CN¹²⁺ at a bond length of 0.4, 4pσ state: a lower bound for an excited state, by cutting at its nodes

An electron moves around two fixed nuclei on the z axis: A, of charge 7, at z = −0.2, and B, of charge 6, at z = 0.2. Its distances are a from A and b from B. In atomic units, without the constant Coulomb energy between A and B,
  H = −∇²/2 + V, with V = −7/a − 6/b.
Use the prolate spheroidal coordinates λ = 5(a + b)/2 and μ = 5(a − b)/2, and let p = λ² − μ², so that λ ≥ 1, −1 ≤ μ ≤ 1 and V = 5μ/p − 65λ/p. The eigenfunctions with angular momentum 0 about the axis can be taken to be a function of λ times a function of μ. E is the energy of the one with two nodes in λ and one node in μ, named here by its united-atom limit. Numerically, E ≈ −5.75857 (computed). The task is to prove E ≥ −5.77 without a basis set.

On functions of λ and μ, 0.08p(H + 5.77) acts as the sum of
  L = −(λ² − 1)∂²/∂λ² − 2λ∂/∂λ + 0.4616λ² − 5.2λ and
  M = −(1 − μ²)∂²/∂μ² + 2μ∂/∂μ + 0.4μ − 0.4616μ².
Let F be L's eigenvalue with two nodes, and G be M's with one node. If −5.77 is replaced by a higher energy, F + G falls, because p > 0, and it vanishes at E. So the claim is that F + G ≥ 0. Numerically F ≈ −1.7234 and G ≈ 1.7405, so the two lower bounds can afford to lose 0.0171 between them.

To bound an eigenvalue with n nodes, cut the range at any n points. Vanishing there is n conditions, so by the min–max principle the eigenvalue is at least the lowest of the pieces' own lowest eigenvalues, for functions that vanish at the cuts. Nothing is lost if the cuts are at the true nodes. By Barta's inequality, a piece's lowest eigenvalue is at least the infimum of w = Lφ/φ, or Mφ/φ, for any smooth φ that is positive inside it. Take φ to be exp(−S) times a factor that vanishes at the cuts, with separate coefficients in S on each piece. Each round works on one variable, and first tries moving its cuts, if any are free to move. If there are none, or that wins back too little of the loss, it adds a term instead. The terms to try are drawn at random from a short list, with some constants sized from the computed mean of λ on its outermost piece. They are judged by the total over the pieces, since moving the cuts can share out a gain. Optimized values are only computed. The losses come from the printed numbers, as does the final percentage, which is rounded up.

A hydrogen-like 4p orbital with this energy has its radial nodes at r ≈ 0.407 and 1.07. At that distance from the axis in the midplane, λ = √(1 + 25r²), so first cut at λ = 2.3 and 5.4.
On 1 ≤ λ ≤ 2.3, with φ = (2.3 − λ) exp(−αλ),
  w = −α²(λ² − 1) + (2α − 5.2)λ + 0.4616λ² − 2α(λ² − 1)/(2.3 − λ) + 2λ/(2.3 − λ).
The best choice is α ≈ 0.262, for which inf w ≈ −3.16.
On 2.3 ≤ λ ≤ 5.4, with φ = (5.4 − λ)(λ − 2.3) exp(−αλ),
  w = −α²(λ² − 1) + (2α − 5.2)λ + 0.4616λ² − (2 + 15.4λ − 6λ²)/((5.4 − λ)(λ − 2.3)) + 2α(7.7 − 2λ)(λ² − 1)/((5.4 − λ)(λ − 2.3)).
The best choice is α ≈ 0.433, for which inf w ≈ −0.98.
On λ ≥ 5.4, with φ = (λ − 5.4) exp(−αλ),
  w = −α²(λ² − 1) + (2α − 5.2)λ + 0.4616λ² + 2α(λ² − 1)/(λ − 5.4) − 2λ/(λ − 5.4).
The best choice is α ≈ 0.429, for which inf w ≈ −2.44.

First cut μ at the node of the united atom's spherical harmonic, μ = 0.
On −1 ≤ μ ≤ 0, with φ = −μ exp(−αμ),
  w = 2α(1 − μ²)/μ + 2 − α²(1 − μ²) + (0.4 − 2α)μ − 0.4616μ².
The best choice is α ≈ 0.000, for which inf w ≈ 1.14.
On 0 ≤ μ ≤ 1, with φ = μ exp(−αμ),
  w = 2α(1 − μ²)/μ + 2 − α²(1 − μ²) + (0.4 − 2α)μ − 0.4616μ².
The best choice is α ≈ 0.000, for which inf w ≈ 1.94.

Round 1. The bounds lose 1.4 on F and 0.60 on G, so work on F. The lowest piece is 1 ≤ λ ≤ 2.3. A piece's level rises as it shrinks, so adjust the cuts numerically, towards equal bounds. Rounded, the new cuts are at λ = 2.11 and 5.38, and inf w on the pieces is −2.54, −2.50 and −2.53.

Round 2. The bounds lose 0.82 on F and 0.60 on G, so work on F. An attempt to move the cuts gains little. The piece whose bound is furthest below its own computed level is λ ≥ 5.38, where the best S is about 0.43λ, for which w is 102.64, 3.73, −2.47, 5.73 and 61.84 at λ = 5.5, 6.5, 8.3, 12.9 and 22.1. Try another term in S:
  term | inf w on each piece
  1/λ | −2.37, −2.05, −0.07
  λ² | −2.35, −2.12, −2.53
  1/(10 + λ) | −2.33, −2.04, −0.70
  1/(1 + λ) | −2.33, −1.92, 0.11
  ln(λ) | −2.34, −1.90, −0.39
On the unbounded piece, λ² or λ³ would send w to −∞, so neither is ever used there, and the last entry in such a row is just the old bound.
Keep 1/(1 + λ), which has the highest total, so that S = αλ + β/(1 + λ).

Round 3. The bounds lose 0.61 on F and 0.60 on G, so work on F. The lowest piece is 1 ≤ λ ≤ 2.11. A piece's level rises as it shrinks, so adjust the cuts numerically, towards equal bounds. Rounded, the new cuts are at λ = 1.9554 and 5.0148, and inf w on the pieces is −1.776, −1.776 and −1.776.

Round 4. The bounds lose 0.053 on F and 0.60 on G, so work on G. The lowest piece is −1 ≤ μ ≤ 0. A piece's level rises as it shrinks, so adjust the cut numerically, towards equal bounds. Rounded, the new cut is at μ = −0.1, and inf w on the pieces is 1.563 and 1.555.

Round 5. The bounds lose 0.053 on F and 0.19 on G, so work on G. An attempt to move the cut gains little. The piece whose bound is furthest below its own computed level is −0.1 ≤ μ ≤ 1, where the best S is about 0.1011μ, for which w is 2.01, 1.99, 1.90, 1.79 and 1.64 at μ = 0, 0.2, 0.5, 0.7 and 0.9. Try another term in S:
  term | inf w on each piece
  μ⁴ | 1.6827, 1.6908
  1/(2 − μ) | 1.7167, 1.7147
  μ³ | 1.7005, 1.7137
  ln(2 − μ) | 1.7194, 1.7288
  1/(2 + μ) | 1.6948, 1.7394
Keep ln(2 − μ), which has the highest total, so that S = αμ + β ln(2 − μ).

Round 6. The bounds lose 0.053 on F and 0.021 on G, so work on F. An attempt to move the cuts gains little. The piece whose bound is furthest below its own computed level is λ ≥ 5.0148, where the best S is about 0.58538λ + 13.6/(1 + λ), for which w is −1.607, −1.730, −1.746, −0.994 and 11.934 at λ = 5.2, 6.1, 8, 12.6 and 21.7. Try another term in S:
  term | inf w on each piece
  ln(λ) | −1.762, −1.702, −1.703
  1/λ | −1.761, −1.700, −1.724
  ln(1 + λ) | −1.758, −1.690, −1.704
  λ³ | −1.758, −1.714, −1.776
  λ² | −1.757, −1.704, −1.776
Keep ln(1 + λ), which has the highest total, so that S = αλ + β/(1 + λ) + γ ln(1 + λ).

Round 7. The bounds lose 0.035 on F and 0.021 on G, so work on F. The lowest piece is 1 ≤ λ ≤ 1.9554. A piece's level rises as it shrinks, so adjust the cuts numerically, towards equal bounds. Rounded, the new cuts are at λ = 1.9485 and 5.0093, and inf w on the pieces is −1.7305, −1.7310 and −1.7308.

Round 8. The bounds lose 0.0076 on F and 0.021 on G, so work on G. The lowest piece is −1 ≤ μ ≤ −0.1. A piece's level rises as it shrinks, so adjust the cut numerically, towards equal bounds. Rounded, the new cut is at μ = −0.102, and inf w on the pieces is 1.7262 and 1.7233.

Round 9. The bounds lose 0.0076 on F and 0.017 on G, so work on G. An attempt to move the cut gains little. The piece whose bound is furthest below its own computed level is −0.102 ≤ μ ≤ 1, where the best S is about 0.206μ + 0.216 ln(2 − μ), for which w is 1.858, 1.827, 1.785, 1.728 and 1.735 at μ = 0, 0.2, 0.4, 0.7 and 0.9. Try another term in S:
  term | inf w on each piece
  ln(2 + μ) | 1.7295, 1.7463
  μ⁴ | 1.7296, 1.7465
  μ³ | 1.7300, 1.7366
  1/(2 + μ) | 1.7293, 1.7456
Keep μ⁴, which has the highest total, so that S = αμ + β ln(2 − μ) + γμ⁴.

Round 10. The bounds lose 0.0076 on F and 0.011 on G, so work on G. The lowest piece is −1 ≤ μ ≤ −0.102. A piece's level rises as it shrinks, so adjust the cut numerically, towards equal bounds. Rounded, the new cut is at μ = −0.1049, and inf w on the pieces is 1.7395 and 1.7393.

The bounds are now about −1.7310 and 1.7393, whose sum is safely positive. So it is enough to prove F ≥ −1.735 and G ≥ 1.735. On each piece, try subsets of the terms, and keep the fewest that leave room for rounding. Round their coefficients one at a time, optimizing the rest again. With these rounded coefficients, each piece's inequality is one for a polynomial on an interval, and is proved by Bernstein subdivision:
  1 ≤ λ ≤ 1.9485: φ = (1.9485 − λ) exp(−S) with S = 1.376λ − 1.1/(1 + λ) − 2.4 ln(1 + λ) gives w ≥ −1.735
  1.9485 ≤ λ ≤ 5.0093: φ = (5.0093 − λ)(λ − 1.9485) exp(−S) with S = 0.6782λ + 0.26/(1 + λ) − 0.82 ln(1 + λ) gives w ≥ −1.735
  λ ≥ 5.0093: φ = (λ − 5.0093) exp(−S) with S = 0.6403λ + 9.8/(1 + λ) − 0.9 ln(1 + λ) gives w ≥ −1.735
  −1 ≤ μ ≤ −0.1049: φ = (−0.1049 − μ) exp(−S) with S = 0.36μ + 0.55 ln(2 − μ) − 0.002μ⁴ gives w ≥ 1.735
  −0.1049 ≤ μ ≤ 1: φ = (0.1049 + μ) exp(−S) with S = 0.282μ + 0.36 ln(2 − μ) + 0.02μ⁴ gives w ≥ 1.735
Hence F + G ≥ 0, and E ≥ −5.77, which is within 0.20% of the computed E.